Order of two Bloch levels at Γ in a body-centred cubic lattice with space group Ia3̄d

A particle in the infinite continuum has H = −∇² + V, with

V = −C₁ − 0.4 C₂
C₁ = sin 2x cos y sin z + cyclic
C₂ = sin 3x sin 2y cos z − cos 3x sin y sin 2z + cyclic

Lengths are in units of a/2π and energies of (2πħ/a)²/2m, for a cube of side a. Reciprocal vectors G = (h, j, l) have integer entries with h + j + l even, and |G|² = h² + j² + l².

At Bloch vector k = (0, 0, 0), sector A is even under (x, y, z) → (x, y + π, −z), and odd under (−x, y, z + π) and (x + π/2, z + π/2, y + π/2). Sector B is odd under (−y + 3π/2, −x + π/2, z + π/2), (z + π/2, y + π/2, x + π/2) and (x + π, −y, z). Bound their lowest levels, E_A and E_B, and Δ = E_B − E_A. “+ cyclic” adds the two images, under x → y → z → x, of all the terms before it in its sum.

Bounds are rounded outwards (lower ones down, upper ones up), and each term in a sum's upper bound is rounded up. Percentages and bounds on Δ come from the printed numbers.

Term by term V ≥ −(1×3 + 0.4×6) = −5.4, and subdividing the cell proves V ≥ v = −2.71.

Sector A has symmetrized waves of kinetic energy 2, 4, 6, …, of which twelve are needed.

function | kinetic energy t | mean square
f₁ = cos y sin z | 2 | 1/4
f₂ = sin 2x | 4 | 1/2
f₃ = cos x sin 2y cos z + sin x sin y sin 2z | 6 | 1/4
f₄ = sin 2x cos 2y − sin 2x cos 2z | 8 | 1/2
f₅ = sin 2x cos 2y cos 2z | 12 | 1/8
f₆ = cos 3x sin 2y cos z − sin 3x sin y sin 2z | 14 | 1/4
f₇ = sin x sin 3y sin 2z − cos x sin 2y cos 3z | 14 | 1/4
f₈ = cos x sin 4y cos z − sin x sin y sin 4z | 18 | 1/4
f₉ = sin 2x cos 4y + sin 2x cos 4z | 20 | 1/2
f₁₀ = sin 3x sin 3y sin 2z + cos 3x sin 2y cos 3z | 22 | 1/4
f₁₁ = sin 2x cos 4y cos 2z − sin 2x cos 2y cos 4z | 24 | 1/4
f₁₂ = cos x sin 4y cos 3z + sin x sin 3y sin 4z | 26 | 1/4

C₁f₁ = (1/4) f₂ + (1/4) f₃ + (1/4) f₄ − (1/4) f₅ + (1/4) f₇
C₂f₁ = (1/4) f₃ − (1/4) f₄ + (1/2) f₅ − (1/4) f₆ + (1/4) f₇ + (1/4) f₈ − (1/4) f₉ + (1/4) f₁₀ + (1/4) f₁₁ − (1/4) f₁₂
Vf₁ = −0.25 f₂ − 0.35 f₃ − 0.15 f₄ + 0.05 f₅ + 0.1 f₆ − 0.35 f₇ − 0.1 f₈ + 0.1 f₉ − 0.1 f₁₀ − 0.1 f₁₁ + 0.1 f₁₂

So f₁ has energy θ = 2, and squared couplings (after normalization) w₂ = 0.25²×2 = 0.125, w₃ = 0.35² = 0.1225, w₄ = 0.15²×2 = 0.045, w₅ = 0.05²/2 = 0.00125, w₆ = 0.1² = 0.01, w₇ = 0.35² = 0.1225, w₈ = 0.1² = 0.01, w₉ = 0.1²×2 = 0.02, w₁₀ = 0.1² = 0.01, w₁₁ = 0.1² = 0.01 and w₁₂ = 0.1² = 0.01. W = V − v is nonnegative with mean 2.71 in f₁, so Cauchy–Schwarz gives W ≥ |Wf₁⟩⟨Wf₁|/⟨f₁, Wf₁⟩ (Aronszajn). This rank-one term lifts the lowest level of −∇² + v from −0.71 to at least E, for any E between that and the next level, 1.29, at which Σ w/(t + v − E) ≤ 2.71²/(E + 0.71) − 2.71. At E = 1.17 the left side is 0.125/0.12 + 0.1225/2.12 + 0.045/4.12 + 0.00125/8.12 + 0.1325/10.12 + 0.01/14.12 + 0.02/16.12 + 0.01/18.12 + 0.01/20.12 + 0.01/22.12 ≤ 1.042 + 0.058 + 0.011 + 0.001 + 0.014 + 0.001 + 0.002 + 0.001 + 0.001 + 0.001 = 1.132 and the right is at least 1.196, so E_A ≥ 1.17. V averages 0 in f₂, so f₁ + u f₂ has energy (2 − u + 8 u²)/(1 + 2 u²), and u = 0.12 gives E_A ≤ 1.94.

Sector B starts at t = 2, 10, 12, …, of which seven are needed.

function | t | mean square
g₁ = sin(x + y) + sin(x − y) + cyclic | 2 | 3
g₂ = sin 3x cos y − cos 3x sin z + cyclic | 10 | 3/2
g₃ = sin 2x sin 2y sin 2z | 12 | 1/8
g₄ = cos 3x cos 2y sin z + sin 3x cos y cos 2z + cyclic | 14 | 3/4
g₅ = cos 4x sin y cos z + cyclic | 18 | 3/8
g₆ = sin(3x + 3y) + sin(3x − 3y) + cyclic | 18 | 3
g₇ = cos 4x sin 3y cos z − cos 4x sin y cos 3z + cyclic | 26 | 3/4

C₁g₁ = (1/2) g₁ + (1/2) g₂ + (3/2) g₃ − (1/2) g₄
C₂g₁ = (1/2) g₂ + 3 g₃ + g₄ − g₅ − (1/2) g₆ − (1/2) g₇
Vg₁ = −0.5 g₁ − 0.7 g₂ − 2.7 g₃ + 0.1 g₄ + 0.4 g₅ + 0.2 g₆ + 0.2 g₇

Here θ = 2 − 0.5 = 1.5, and w₂ = 0.7²/2 = 0.245, w₃ = 2.7²/24 = 0.30375, w₄ = 0.1²/4 = 0.0025, w₅ = 0.4²/8 = 0.02, w₆ = 0.2² = 0.04 and w₇ = 0.2²/4 = 0.01. Now W has mean 2.21, and E = 1.417 lies between −0.71 and 7.29. The sum is 0.245/5.873 + 0.30375/7.873 + 0.0025/9.873 + 0.06/13.873 + 0.01/21.873 ≤ 0.0418 + 0.0386 + 0.0003 + 0.0044 + 0.0005 = 0.0856, against 2.21²/2.127 − 2.21 ≥ 0.0862, so E_B ≥ 1.417. V averages −0.2 in g₂, so g₁ + u g₂ has energy (1.5 − 0.7 u + 4.9 u²)/(1 + 0.5 u²), and u = 0.084 gives E_B ≤ 1.471.

So far −0.523 ≤ Δ ≤ 0.301, which leaves the order open. Now let P project on a sector's n functions of least kinetic energy, listed above or not. Ritz's upper bound ignores the rest. Schur's lower bound keeps the couplings to them, but lowers V to −2.71 among them. Aronszajn's lowers W = V + 2.71 ≥ 0 to WP(PWP)⁻¹PW, and also bounds the second level, which Temple's inequality needs.

sector | n | Ritz (upper) | Schur | Aronszajn | Temple | (upper − best lower)/splitting | time
A | 1 | 2.00 | 1.13 | 1.17 | −10.85 | 193% | 5 ms
A | 3 | 1.891 | 1.854 | 1.855 | 1.736 | 8.4% | 4 ms
A | 9 | 1.8681 | 1.8621 | 1.8622 | 1.8206 | 1.4% | 5 ms
A | 20 | 1.862898 | 1.862813 | 1.862814 | 1.861735 | 0.019% | 6 ms
A | 44 | 1.8628215 | 1.8628193 | 1.8628193 | 1.8627735 | 0.00051% | 11 ms
B | 1 | 1.500 | 1.414 | 1.417 | 1.395 | 19% | 4 ms
B | 3 | 1.4380 | 1.4309 | 1.4311 | 1.4253 | 1.6% | 5 ms
B | 8 | 1.431947 | 1.431902 | 1.431903 | 1.431769 | 0.010% | 4 ms
B | 19 | 1.43190547 | 1.43190533 | 1.43190533 | 1.43190454 | 3.2×10⁻⁵% | 6 ms

Hence −0.43091617 ≤ Δ ≤ −0.43091383, and B is lower. Among all the levels at this k (uncertified), E_A is shared by bands 6 to 8 and E_B is band 2.

First-order perturbation theory gives Δ = −0.5. Second order gives 2 − 0.125/2 − 0.1225/4 − 0.045/6 − 0.00125/10 − 0.1325/12 − 0.01/16 − 0.02/18 − 0.01/20 − 0.01/22 − 0.01/24 ≈ 1.8851 for A, which is provably too high, by about 5.2% of |Δ|. For B it gives 1.5 − 0.245/8 − 0.30375/10 − 0.0025/12 − 0.06/16 − 0.01/24 ≈ 1.4346, which is provably too high, by about 0.63% of |Δ|.

Against E_B ≈ 1.43190534 (from a more precise calculation), at n = 8 the Ritz value, 1.43194680, is 0.00004146 too high and the Schur bound, 1.43190279, is 0.00000255 too low. The omitted part of the state has mean kinetic energy 37 and mean potential −0.7 (uncertified), where the bound assumes −2.71. Giving every omitted function the least of their kinetic energies, 30, makes the Schur bound 1.43189035, which multiplies its error by 5.9. Using the floor −5.4 instead makes the Schur bound 1.43189881, which multiplies its error by 2.6.